Raising a lower bound a few operators at a time: 4 electrons in 4 orbitals of spiropentane with its C4–C5 bond stretched to 2.30 Å

Spiropentane (C₅H₈, SMILES C1CC12CC2, with its heavy atoms numbered from the left), with its C4–C5 bond stretched from 1.51 to 2.30 Å. Bond lengths in Å: C4–H11 1.08. We keep 4 electrons in 4 atom-centred combinations of RHF/6-31G orbitals, and freeze the other 34. They are 1 = sp(C4→H11), 2 = s(H11), 3 = p(C4), 4 = p(C5).

Let a_p and b_p remove an up and a down electron from orbital p, and E_pq = a_p†a_q + b_p†b_q. Then H = Σ h_pq E_pq + ½ Σ (pq|rs) (E_pq E_rs − δ_qr E_ps) is defined by these rounded integrals, with h_pq = h_qp and (pq|rs) = (qp|rs) = (rs|pq). Any others are set to zero. That can drop small repulsion integrals, apart from their mean field, which we add to h. With that and the rounding, this H is only a model of the active space. Energies are in millihartree.
h11 = −1738, h22 = −1411, h33 = −1527, h44 = −1037, h12 = −446, h13 = 26, h14 = −1, h23 = 24, h24 = −8, h34 = 56
(11|11) = 808, (11|22) = 499, (11|33) = 584, (11|44) = 232, (22|22) = 819, (22|33) = 366, (22|44) = 192, (33|33) = 563, (33|44) = 252, (44|44) = 563
(12|12) = 13, (13|13) = 64, (23|23) = 5, (34|34) = 6
(11|12) = 3, (11|13) = −3, (11|14) = −2, (11|34) = 23, (22|12) = 22, (22|13) = −5, (22|23) = −6, (22|34) = 6, (33|12) = −9, (33|13) = −2, (33|34) = 17, (44|13) = −18, (44|14) = −4, (44|23) = −6, (44|24) = −2, (44|34) = 17
(12|34) = −2, (13|14) = 5, (13|23) = 4

E₀ is the lowest energy of this finite-basis H for 4 electrons with total spin 0. ⟨H⟩ is linear in the moments γ_pq = ⟨E_pq⟩ and Γ(pq|rs) = ⟨E_pq E_rs⟩ − δ_qr γ_ps, the spin-free one- and two-electron reduced density matrices (RDMs). As H is real, we can take the state to be real, with γ_pq = γ_qp and Γ(pq|rs) = Γ(rs|pq) = Γ(qp|sr). Minimizing ⟨H⟩ over all values of the moments that meet a chosen set of necessary conditions is a semidefinite program, and gives a lower bound (the variational 2-RDM method, or bootstrap).

Our operators are the excitations E_pq, the triplet excitations M_pq = √6 b_p†a_q, the singlet pairs S_pq = b_q a_p + b_p a_q, the triplet pairs T_pq = √6 a_q a_p, the hole pairs S† and T†, and c_p = √2 a_p and c†. The square roots only clear fractions. Averaging a state over all directions of its spin leaves γ and Γ unchanged, so we always do so, for trial states too. Then γ and Γ determine the averages of our operators' products. Normal ordering gives
⟨E_pq†E_rs⟩ = δ_pr γ_qs + Γ(qp|rs)
⟨M_pq†M_rs⟩ = 3δ_pr γ_qs − Γ(qp|rs) − 2Γ(qs|rp)
⟨S_pq†S_rs⟩ = Γ(pr|qs) + Γ(ps|qr)
⟨T_pq†T_rs⟩ = Γ(pr|qs) − Γ(ps|qr)
For holes, add 2δ_pq w_rs + 2δ_rs w_pq − δ_ps w_rq − δ_rq w_ps to each Γ(pq|rs), where w = δ − γ.

The N-representability conditions that we impose are:
- Sum rules, two for the number of electrons and one for the total spin: Σ γ_pp = 4, Σ_r Γ(pq|rr) = 3γ_pq and Σ_r Γ(pr|rq) = 0.
- Box bounds: 0 ≤ γ_pp ≤ 2, 0 ≤ Γ(pp|qq) ≤ 4, and any other γ is within ±1 and Γ within ±2.
- ⟨A†A⟩ ≥ 0 for each single operator A above.
- The square O†O has ⟨O†O⟩ ≥ 0 for every real combination O of the operators in a chosen basis, so that their moment matrix ⟨A†B⟩ is positive semidefinite. It has a block for each type of operator, and the constant 1 counts as type E. Complete blocks give the P (S, T), Q (S†, T†) and G (E, M) conditions.

This H is small enough to diagonalize, so we do that first. To make a trial state, we take the main kets of the exact lowest state, and optimize and round their amplitudes. This trial state, which we don't normalize, gives an upper bound. In its kets, pq creates the singlet pair a_p†b_q† + a_q†b_p†, and pp creates a_p†b_p†.
ψ = 50|12 34⟩ + 46|11 34⟩ + 35|22 34⟩ − 25|11 44⟩ − 24|12 33⟩ − 23|12 44⟩ − 21|11 33⟩ − 19|22 33⟩ − 14|22 44⟩ + 3|13 24⟩
Its energy is U ≈ −4451.432, and its correlation energy, counted from the determinant of its most occupied natural orbitals, is 71. The orbitals hold 1.11, 0.89, 1.00 and 1.00 electrons. By the gap we mean U minus the lower bound, and by a gain or loss a rise or fall of the lower bound. We also solve with complete blocks beforehand, and use that bound and E₀ to judge our progress and decide when to stop.

We start from 25 operators, and add 8 by a quick search that, after each solve, takes the candidate with the highest estimated gain per operator. That gives this basis:
Complete blocks: c, c†
Block E: 1, E11, E12, E13, E22, E23, E33, E34, E44
Block M: M11, M22, M33, M43, M44
Block S: all but S13, S14, S23 and S24
Block S†: S11†, S12†, S22†, S33†, S44†
The bound is then −4552.1.

At each step we look for single operators or small groups that would rule out the current minimizer, and shortlist them, mainly by cheap estimates that use ψ. We try each candidate by solving again, and keep the one that raises the bound most per operator. Those that we show or work through are picked afterwards: the winner, and a sample that favours large gains and violations. Choices are made before rounding, and ties or very near ties are broken arbitrarily. Gains, losses and computed bounds follow from the rounded gaps, so a very small gain or loss shows as zero. Moments, matrix entries, weights and other diagnostics are each rounded from unrounded values, so they can disagree in the last digits, or show as zero when small. Numbers are computed in floating point unless they are called proved. Proved bounds are rounded outwards, and the windows between them come from the printed numbers, as do percentages. By the minimizer we mean the optimal moments, taken near their analytic centre if they aren't unique.

In tables, O combines the new operators, and perhaps some already in the basis, so that its square has a negative average at the minimizer.

Step 1. The gap is 100.7. We try 33 candidates, and show 8.
The off-diagonal moments that lower the minimizer's energy most, relative to ψ, are Γ(14|44) = 2 (0.00 in ψ; coefficient −8 in ⟨H⟩, counting every term with this moment), Γ(12|34) = 2 (−0.72 in ψ; coefficient −4 in ⟨H⟩), Γ(13|44) = 0.27 (0.00 in ψ; coefficient −36 in ⟨H⟩) and Γ(13|31) = −0.73 (−0.59 in ψ; coefficient 64 in ⟨H⟩).
add | O | ⟨O†O⟩ | in ψ | gain
E14 | E14 + 0.7 E33 − 0.7 E44 | −4.5 | 0.85 | 32.5
E14, E24, E41 | E44 − 0.9 E14 − 0.9 E22 − 0.8 E41 − 0.7 E24 | −15 | 1.0 | 46.8
E31 | E31 + 0.7 E34 | −1.5 | 1.4 | 9.7
E43 | E13 + 0.9 E43 − 0.7 E12 | −4.0 | 3.5 | 25.2
M14 | M14 − 0.7 M22 + 0.7 M44 | −14 | 3.2 | 20.0
M41 | M41 − 0.7 M22 + 0.7 M44 | −15 | 3.6 | 19.9
S23 | S22 − 0.8 S23 − 0.6 S12 | −1.4 | 0.34 | 0.8
S14† | S44† − 0.9 S14† | −6.3 | 0.80 | 21.2
We keep E14, which moves an electron from p(C5) to sp(C4→H11).

The dual solution is a certificate: it writes ⟨H⟩ as the bound plus nonnegative terms, such as weighted squares. A term's slack is its value in ψ, so the slacks add up to the gap and show where the bound, or ψ, falls short. In a tight certificate, an operator's square can therefore have a large weight only if the operator nearly annihilates ψ. A certificate's split into squares isn't unique, so squares that we quote in different places can come from different splits.

Step 2. The gap is 68.2. We try 32 candidates, and show 10.
Terms with most slack, taking at most one from each block: the square of E11 + 0.82 E33 + 0.49 E22 − 2.11 + … with weight 185 has 21; 4.0(2 − Γ(12|34)) has 11.
(a) The minimizer has Γ(13|32) = −0.03 (−0.49 in ψ; coefficient 8 in ⟨H⟩) and Γ(23|32) = −0.09 (−0.41 in ψ; coefficient 5 in ⟨H⟩). For A = T13† and B = T23†,
⟨A†A⟩ = 6 − 3γ11 − 3γ33 + Γ(11|33) − Γ(13|31) = 1.61
⟨A†B⟩ = −3γ12 + Γ(12|33) − Γ(13|32) = −2.05, ⟨B†B⟩ = 6 − 3γ22 − 3γ33 + Γ(22|33) − Γ(23|32) = 1.49
So O = A + B has ⟨O†O⟩ = −1.0, against 0.07 in ψ.
Adding T13† and T23† gains 9.7.
(b) The minimizer has Γ(12|34) = 2 (−0.72 in ψ; coefficient −4 in ⟨H⟩), γ22 = 0.89, γ33 = 0.96, Γ(11|22) = 0.60, Γ(12|21) = 0.58, Γ(14|32) = 0.03, Γ(33|44) = 0.83 and Γ(34|43) = 0.81. For O = M43 + 0.9 M12,
⟨O†O⟩ = [3γ33 − 2Γ(33|44) − Γ(34|43)] + 0.81[3γ22 − 2Γ(11|22) − Γ(12|21)] − 1.8[Γ(12|34) + 2Γ(14|32)] = 0.41 + 0.72 − 3.71 = −2.58, against 1.3 in ψ.
Adding M12 gains 15.9.
(c) The minimizer has Γ(12|34) = 2 (−0.72 in ψ; coefficient −4 in ⟨H⟩). For A = E12, B = E43 and C = E11,
⟨A†A⟩ = γ22 + Γ(12|21) = 1.47
⟨A†B⟩ = Γ(12|34) = 2, ⟨B†B⟩ = γ33 + Γ(34|43) = 1.77
⟨A†C⟩ = γ12 + Γ(11|12) = 1.53, ⟨B†C⟩ = Γ(11|34) = −1.03, ⟨C†C⟩ = γ11 + Γ(11|11) = 1.63
So O = A − 0.9B − 0.8C has ⟨O†O⟩ = −3.6, against 1.6 in ψ.
Adding E43 gains 13.1.
Gains from other candidates: E21 → 11.3; E24 → 13.9; M13 → 0.0; M21 → 0.2; M24 → 4.8; M42 → 5.3; S24 → 9.7.
We keep M12, which moves an electron from s(H11) to sp(C4→H11) and flips its spin. The operator M12 + 0.9 M22 puts an electron into the bonding combination of sp(C4→H11) and s(H11), φ1 + 0.9φ2 (where φ_p is orbital p), which already holds 1.98 electrons. So its square averages to only 0.067 in ψ, against 0.91 for M12 alone. The new certificate has M12 in the square of M12 + 0.72 M22 + 0.54 M33 + 0.021 M43 + …, with weight 94, and its cross terms with M12 supply all of the coefficient −4 of Γ(12|34) in ⟨H⟩.

If a square averages to −v at the minimizer, forcing it up to zero should raise the bound by about kv²/2, where k is its stiffness. A new operator often gains more than that, since it allows other squares too. One extra solve gives the stiffness of every square: 1/k = gᵀ(∇²Φ)⁻¹g, where g is the gradient of that average with respect to the independent moments, and Φ = −μ Σ log det is the interior-point solver's barrier, summed over the blocks and scalar inequalities, at the central path's point with μ = gap/200. These estimates can be a poor guide, so we leave them out at steps where box bounds account for much of the gap.

Step 3. The gap is 52.3. We try 32 candidates, and show 12.
Slack in each block or other part of the certificate, leaving out any that rounds to zero: box bounds 8, E 32, M 4, S 2, c 4, c† 2.
(a) The minimizer has Γ(24|44) = 2 (0.00 in ψ; coefficient −4 in ⟨H⟩), Γ(22|44) = 0.65, Γ(24|42) = −0.54 and Γ(44|44) = 0.23. For O = S24 − S44,
⟨O†O⟩ = [Γ(22|44) + Γ(24|42)] + 2Γ(44|44) − 4Γ(24|44) = 0.11 + 0.46 − 8.00 = −7.43, against 0.77 in ψ.
Adding S24 would give the enlarged matrix the lowest eigenvalue −4.4, whose eigenvector's square has stiffness 0.66, which suggests a gain of 6.4. It gains 10.6.
(b) The minimizer has Γ(11|24) = −0.37 (0.00 in ψ; coefficient 0 in ⟨H⟩) and γ24 = 0.10 (0.00 in ψ; coefficient −16 in ⟨H⟩). For A = M12, B = M14 and C = M11,
⟨A†A⟩ = 3γ22 − 2Γ(11|22) − Γ(12|21) = 0.90
⟨A†B⟩ = 3γ24 − 2Γ(11|24) − Γ(12|41) = 1.33, ⟨B†B⟩ = 3γ44 − 2Γ(11|44) − Γ(14|41) = 0.75
⟨A†C⟩ = 3γ12 − 3Γ(11|12) = 1.24, ⟨B†C⟩ = 3γ14 − 3Γ(11|14) = −0.23, ⟨C†C⟩ = 3γ11 − 3Γ(11|11) = 1.75
So O = A − 0.9B − 0.5C has ⟨O†O⟩ = −1.9, against 1.1 in ψ.
Adding M14 would give eigenvalue −1.0 and stiffness 0.069, so we expect less than 0.1. It gains 0.0. The new minimizer satisfies this square mainly by moving Γ(11|24) from −0.37 to 0.35.
(c) The minimizer has Γ(23|34) = −0.75 (0.00 in ψ; coefficient 0 in ⟨H⟩), Γ(23|44) = −0.52 (0.00 in ψ; coefficient −12 in ⟨H⟩), γ33 = 0.99, γ34 = −0.80, γ44 = 1.01, Γ(23|32) = −0.34, Γ(34|43) = 0.77 and Γ(34|44) = −0.42. For O = E23 + 0.9 E44 + 0.8 E43,
⟨O†O⟩ = [γ33 + Γ(23|32)] + 0.81[γ44 + Γ(44|44)] + 0.64[γ33 + Γ(34|43)] + 1.8Γ(23|44) + 1.6Γ(23|34) + 1.44[γ34 + Γ(34|44)] = 0.65 + 1.00 + 1.13 − 0.94 − 1.20 − 1.76 = −1.12, against 1.0 in ψ.
Adding E43 would give eigenvalue −0.65 and stiffness 1.5, so we expect 0.3. It gains 14.5.
Gains from other candidates: E21 → 12.4; E24 → 11.5; E41 → 0.5; E42 → 7.6; M24 → 4.9; M32 → 4.0; M42 → 5.8; S23† → 1.8; T13† and T23† → 8.9.
We keep E43, which moves an electron from p(C4) to p(C5). The new certificate has E43 in the square of E11 + E33 − 0.16 E43 − 2.72 + …, with weight 256.

Step 4. The gap is 37.8. We try 30 candidates, and show 11.
Terms with most slack: the square of E11 + 0.96 E33 + 0.57 E22 − 2.39 + … with weight 225 has 13; 4.0(2 − Γ(24|44)) has 8.
(a) The minimizer has Γ(22|24) = −1.91 (0.00 in ψ; coefficient 0 in ⟨H⟩), γ22 = 0.88, γ24 = 0.12, γ44 = 1.04, Γ(22|22) = 0.29, Γ(22|44) = 0.82 and Γ(24|42) = −0.61. For O = M22 − M24,
⟨O†O⟩ = [3γ22 − 3Γ(22|22)] + [3γ44 − 2Γ(22|44) − Γ(24|42)] − 2[3γ24 − 3Γ(22|24)] = 1.77 + 2.09 − 12.18 = −8.32, against 3.5 in ψ.
Adding M24 would give eigenvalue −7.2 and stiffness 0.40, so we expect 10. It gains 6.0.
(b) The minimizer has Γ(12|23) = −1.19 (0.00 in ψ; coefficient 0 in ⟨H⟩) and Γ(22|23) = 0.52 (0.00 in ψ; coefficient −12 in ⟨H⟩). For A = E21, B = E23 and C = E22,
⟨A†A⟩ = γ11 + Γ(12|21) = 1.71
⟨A†B⟩ = γ13 + Γ(12|23) = −1.14, ⟨B†B⟩ = γ33 + Γ(23|32) = 0.70
⟨A†C⟩ = γ12 + Γ(12|22) = 1.38, ⟨B†C⟩ = γ23 + Γ(22|23) = 0.36, ⟨C†C⟩ = γ22 + Γ(22|22) = 1.17
So O = A + B − 0.9C has ⟨O†O⟩ = −2.1, against 0.75 in ψ.
Adding E21 would give eigenvalue −1.0 and stiffness 3.0, so we expect 1.5. It gains 10.7.
Gains from other candidates: E24 → 10.1; E32 → 3.0; E42 → 9.5; M14 → 0.6; M23 → 4.3; M42 → 6.0; S14 → 0.4; S14† → 0.3; S24† → 7.4.
We keep E21, which moves an electron from sp(C4→H11) to s(H11). The operator E21 − 1.1 E22 takes an electron from the antibonding combination of sp(C4→H11) and s(H11), φ1 − 1.1φ2, which holds only 0.020 electrons. So its square averages to only 0.069 in ψ, against 1.7 for E21 alone. The new certificate has E21 in the square of E22 + 0.6 E12 − 0.39 E21 − 0.54 + …, with weight 186.

Step 5. The gap is 27.11. We try 29 candidates.
Terms with most slack: 4.0(2 − Γ(24|44)) has 8; the square of E13 + 0.41 E14 + 0.34 E33 − 0.51 + … with weight 15 has 5; the square of c2 − 0.88 c1 + 0.2 c3 − 0.03 c4 with weight 48 has 4.2.
Off the diagonal, the energy is lowered most by γ23 = −0.18 (0.00 in ψ; coefficient 48 in ⟨H⟩), Γ(24|44) = 2 (0.00 in ψ; coefficient −4 in ⟨H⟩), Γ(13|44) = 0.21 (0.00 in ψ; coefficient −36 in ⟨H⟩) and Γ(13|31) = −0.69 (−0.59 in ψ; coefficient 64 in ⟨H⟩).
As a check, we then solve for each operator not yet in block E, with these gains: E24 → 12.23; E31 → 2.90; E32 → 5.23; E41 → 0.56; E42 → 8.50.
And for each not yet in block M: M13 → 1.33; M14 → 1.96; M21 → 1.30; M23 → 4.30; M24 → 5.96; M31 → 1.31; M32 → 2.98; M34 → 0.00; M41 → 0.41; M42 → 6.09.
And for each not yet in block S: S13 → 3.14; S14 → 1.14; S23 → 2.55; S24 → 8.98.
And for each not yet in block S†: S13† → 3.10; S14† → 0.93; S23† → 3.41; S24† → 7.60; S34† → 0.88.
The best of these is also the best of our candidates. We keep E24, which moves an electron from p(C5) to s(H11). The operator E24 + 1.1 E14 puts an electron into the bonding combination of s(H11) and sp(C4→H11), φ2 + 1.1φ1, which already holds 1.98 electrons. So its square averages to only 0.024 in ψ, against 0.52 for E24 alone. The new certificate has E24 in the square of E24 + 0.75 E14 + 0.19 E23 + 0.05 E22 − 0.11 + …, with weight 42, and its cross terms with E24 supply −5.1 of the coefficient −16 of γ24 in ⟨H⟩.

Step 6. The gap is 14.88. We try 28 candidates.
Slack by part: single operators 0.1, E 5.6, M 1.0, S 1.1, S† 0.5, c 4.6, c† 2.0.
Terms with most slack: the square of c2 − 0.87 c1 + 0.18 c3 − 0.05 c4 with weight 54 has 4.6; the square of E13 + 0.85 E11 + 0.68 E33 − 1.53 + … with weight 52 has 3.2; the square of c1† + 0.96 c2† − 0.4 c3† + 0.36 c4† with weight 19 has 2.0.
Off the diagonal, the energy is lowered most by γ23 = −0.17 (0.00 in ψ; coefficient 48 in ⟨H⟩), Γ(13|44) = 0.16 (0.00 in ψ; coefficient −36 in ⟨H⟩), Γ(13|31) = −0.66 (−0.59 in ψ; coefficient 64 in ⟨H⟩) and γ24 = 0.13 (0.00 in ψ; coefficient −16 in ⟨H⟩).
As a check, we then solve for each operator not yet in block E, with these gains: E31 → 2.62; E32 → 4.86; E41 → 0.61; E42 → 1.87.
And for each not yet in block M: M13 → 1.30; M14 → 1.67; M21 → 1.74; M23 → 3.54; M24 → 1.63; M31 → 0.86; M32 → 1.31; M34 → 1.60; M41 → 0.81; M42 → 0.47.
And for each not yet in block S: S13 → 0.75; S14 → 1.18; S23 → 0.66; S24 → 1.06.
And for each not yet in block S†: S13† → 0.21; S14† → 0.43; S23† → 0.65; S24† → 0.34; S34† → 0.64.
The best of these is also the best of our candidates. We keep E32, which moves an electron from s(H11) to p(C4). The new certificate has E32 in the square of E22 + 0.69 E11 − 0.07 E32 − 1.65 + …, with weight 327.

Step 7. The gap is 10.02. We try 27 candidates, and show 10.
Terms with most slack: the square of E22 + 0.56 E11 − 0.44 E13 − 1.09 + … with weight 98 has 2.9; the square of M33 + M44 + 0.74 M12 + 0.52 M22 + … with weight 99 has 1.2; the square of S44 + 0.74 S34 + 0.49 S33 + 0.21 S11 + … with weight 20 has 0.6.
(a) The minimizer has Γ(13|24) = −0.31 (0.00 in ψ; coefficient 0 in ⟨H⟩), γ22 = 0.88, γ33 = 1.00, Γ(13|31) = −0.65, Γ(13|32) = −0.47, Γ(23|24) = −0.12, Γ(23|32) = −0.35 and Γ(24|42) = −0.53. For O = E13 + 0.7 E23 + 0.7 E42,
⟨O†O⟩ = [γ33 + Γ(13|31)] + 0.49[γ33 + Γ(23|32)] + 0.49[γ22 + Γ(24|42)] + 1.4Γ(13|32) + 1.4Γ(13|24) + 0.98Γ(23|24) = 0.35 + 0.32 + 0.17 − 0.66 − 0.43 − 0.12 = −0.37, against 0.22 in ψ.
Adding E42 would give eigenvalue −0.34 and stiffness 16, so we expect 0.92. It gains 1.72.
(b) The minimizer has Γ(13|24) = −0.31 (0.00 in ψ; coefficient 0 in ⟨H⟩). For A = E31, B = E24, C = E14 and D = E32,
⟨A†A⟩ = γ11 + Γ(13|31) = 0.47
⟨A†B⟩ = Γ(13|24) = −0.31, ⟨B†B⟩ = γ44 + Γ(24|42) = 0.48
⟨A†C⟩ = Γ(13|14) = −0.05, ⟨B†C⟩ = Γ(14|42) = −0.49, ⟨C†C⟩ = γ44 + Γ(14|41) = 0.54
⟨A†D⟩ = γ12 + Γ(13|32) = 0.49, ⟨B†D⟩ = Γ(23|24) = −0.12, ⟨C†D⟩ = Γ(14|23) = 0.14, ⟨D†D⟩ = γ22 + Γ(23|32) = 0.53
So O = A + 0.9B + 0.8C − 0.7D has ⟨O†O⟩ = −0.57, against 0.10 in ψ.
Adding E31 would give eigenvalue −0.25 and stiffness 20, so we expect 0.63. It gains 2.57.
Gains from other candidates: E41 → 0.25; M14 → 0.39; M34 → 0.74; S13 → 0.41; S14 → 0.35; S24† → 0.34; S34† → 0.67; T12† and T34† → 0.45.
We keep E31, which moves an electron from sp(C4→H11) to p(C4). The operator E31 − 1.1 E32 takes an electron from the antibonding combination of sp(C4→H11) and s(H11), φ1 − 1.1φ2, which holds only 0.020 electrons. So its square averages to only 0.024 in ψ, against 0.52 for E31 alone. The new certificate has E31 in the square of E22 + 0.95 E13 + 0.57 E31 − 0.51 E32 − 1.9 + …, with weight 25, and its cross terms with E31 supply 27 of the coefficient 64 of Γ(13|13) in ⟨H⟩.

Step 8. The gap is 7.45. We try 26 candidates.
Terms with most slack: the square of E22 − 0.68 E13 + 0.54 E11 − 0.92 + … with weight 54 has 2.4; the square of M44 + 0.99 M33 + 0.8 M12 + 0.56 M22 + … with weight 75 has 0.9.
Off the diagonal, the energy is lowered most by γ23 = −0.07 (0.00 in ψ; coefficient 48 in ⟨H⟩), Γ(13|31) = −0.65 (−0.59 in ψ; coefficient 64 in ⟨H⟩), γ24 = 0.09 (0.00 in ψ; coefficient −16 in ⟨H⟩) and Γ(13|44) = 0.04 (0.00 in ψ; coefficient −36 in ⟨H⟩).
As a check, we then solve for each operator not yet in block E, with these gains: E41 → 0.47; E42 → 1.03.
And for each not yet in block M: M13 → 0.57; M14 → 0.20; M21 → 0.94; M23 → 0.47; M24 → 0.81; M31 → 0.07; M32 → 0.13; M34 → 1.19; M41 → 0.36; M42 → 0.02.
And for each not yet in block S: S13 → 0.53; S14 → 0.79; S23 → 0.33; S24 → 0.69.
And for each not yet in block S†: S13† → 0.18; S14† → 0.26; S23† → 0.07; S24† → 0.63; S34† → 0.28.
The best of these is also the best of our candidates. We keep M34, which moves an electron from p(C5) to p(C4) and flips its spin.

Step 9. The gap is 6.26. We try 26 candidates, and show 13.
(a) The minimizer has Γ(11|24) = 0.18 (0.00 in ψ; coefficient 0 in ⟨H⟩) and Γ(12|14) = 0.13 (0.00 in ψ; coefficient 0 in ⟨H⟩). For A = E42, B = E11, C = E12 and D = E41,
⟨A†A⟩ = γ22 + Γ(24|42) = 0.38
⟨A†B⟩ = Γ(11|24) = 0.18, ⟨B†B⟩ = γ11 + Γ(11|11) = 1.65
⟨A†C⟩ = Γ(12|24) = 0.01, ⟨B†C⟩ = γ12 + Γ(11|12) = 1.53, ⟨C†C⟩ = γ22 + Γ(12|21) = 1.46
⟨A†D⟩ = γ12 + Γ(14|42) = 0.48, ⟨B†D⟩ = Γ(11|14) = −0.03, ⟨C†D⟩ = Γ(12|14) = 0.13, ⟨D†D⟩ = γ11 + Γ(14|41) = 0.63
So O = A − 0.8B + 0.8C − 0.8D has ⟨O†O⟩ = −0.43, against 0.050 in ψ.
Adding E41 and E42 would give eigenvalue −0.22 and stiffness 26, so we expect 0.63. They gain 1.68, and separately they gain 0.45 and 0.98.
(b) The minimizer has Γ(24|44) = 0.127 (0.00 in ψ; coefficient −4 in ⟨H⟩), Γ(11|44) = 1.14, Γ(12|44) = 0.968, Γ(14|41) = −0.49, Γ(14|42) = −0.487, Γ(14|44) = 0.015, Γ(22|44) = 0.86, Γ(24|42) = −0.50 and Γ(44|44) = 0.19. For O = S24 − 0.6 S14 − 0.5 S44,
⟨O†O⟩ = [Γ(22|44) + Γ(24|42)] + 0.36[Γ(11|44) + Γ(14|41)] + 0.5Γ(44|44) − 1.2[Γ(12|44) + Γ(14|42)] − 2Γ(24|44) + 1.2Γ(14|44) = 0.360 + 0.234 + 0.095 − 0.577 − 0.254 + 0.018 = −0.124, against 0.13 in ψ.
Adding S14 and S24 would give eigenvalue −0.30 and stiffness 18, so we expect 0.81. They gain 0.89, and separately they gain 0.58 and 0.36.
Gains from other candidates: E42 → 0.98; M24 → 0.68; M41 → 0.25; S14 → 0.58; S13† → 0.10; S14† → 0.11; S24† → 0.32; S34† → 0.03; T12 and T13 → 1.22; T14† and T34† → 1.19; T24† and T34† → 1.22.
We keep E42, which moves an electron from s(H11) to p(C5).

Steps 10 to 14, showing only what we keep:
step | gap | add | O | ⟨O†O⟩ | in ψ | gain
10 | 5.28 | E41 | E42 − 0.9 E41 + 0.9 E44 − 0.7 E11 − 0.5 E21 − 0.3 E34 | −0.22 | 0.092 | 0.70
11 | 4.58 | M21 | M11 + M21 − 0.9 M43 − 0.8 M34 | −0.064 | 0.011 | 0.36
12 | 4.22 | S34† | S33† + 0.9 S11† + 0.6 S12† − 0.5 S34† | −0.030 | 0.0079 | 0.40
13 | 3.82 | S24† | S33† − 0.5 S34† − 0.2 S24† | −0.015 | 0.024 | 0.20
14 | 3.62 | T12, T14, T34 | T12 − 0.7 T34 − 0.04 T14 | −0.011 | 0.0067 | 0.22

With 16 operators added, the bound is −4454.83 and the gap is 3.40. We stop here, because little is left to gain in this way.

To judge what completing one block would gain, we can add up kv²/2 over the negative eigenvectors that it would have at the last minimizer:
block | lowest eigenvalue | Σ kv²/2 | gain
M | −0.046 | 0.09 | 0.23
S | −0.016 | 0.01 | 0.34
S† | −0.032 | 0.09 | 0.32
T | −0.0020 | 0.04 | 0.07
T† | −0.0020 | 0.04 | 0.07
Completing every block, which gives all of P, Q and G, would leave a gap of 2.806. Adding the T1 and T2 conditions as well, ⟨O†O + OO†⟩ ≥ 0 for every cubic O, would leave 0.875.

To see which of the first 13 choices still matter, we take each out of the final basis in turn:
operators | gain when added | loss if removed now
E14 | 32.5 | 0.80
M12 | 15.9 | 0.76
E43 | 14.5 | 0.79
E21 | 10.7 | 3.22
E24 | 12.23 | 0.56
E32 | 4.86 | 3.36
E31 | 2.57 | 0.62
M34 | 1.19 | 0.11
E42 | 0.98 | 0.34
E41 | 0.70 | 0.45
M21 | 0.36 | 0.58
S34† | 0.40 | 0.48
S24† | 0.20 | 0.06

The sum-of-squares certificate for the conditions that we chose, rounded to rational numbers and verified in exact arithmetic, proves E₀ ≥ −4454.84. These are some of its main squares:
weight | operator | slack
638 | E11 + 0.53 E22 + 0.49 E33 − 2.01 + … | 0.25
371 | E22 + 0.48 E12 − 0.36 E21 − 1.19 + … | 0.13
119 | E33 − 0.24 E43 + 0.24 E34 − 0.99 + … | 0.31
90 | M22 + 0.89 M33 + 0.86 M44 + 0.73 M12 + … | 0.27
47 | E31 − 0.8 E32 + 0.4 E24 + 0.36 E14 + … | 1.01
17 | M33 − 0.55 M43 + 0.53 M44 + 0.44 M34 + … | 0.15
The sum E11 + E22 counts the electrons in sp(C4→H11) and s(H11) together, and that number fluctuates much less than its parts: its variance is 0 in ψ, against 0.40 for E11 alone.

With the trial state, we have proved −4454.84 ≤ E₀ ≤ −4451.43, a window of 3.41, or 4.8% of ψ's correlation energy. Our earlier diagonalization gave E₀ ≈ −4452.30, so the lower bound is off by 2.54 and the upper by 0.87.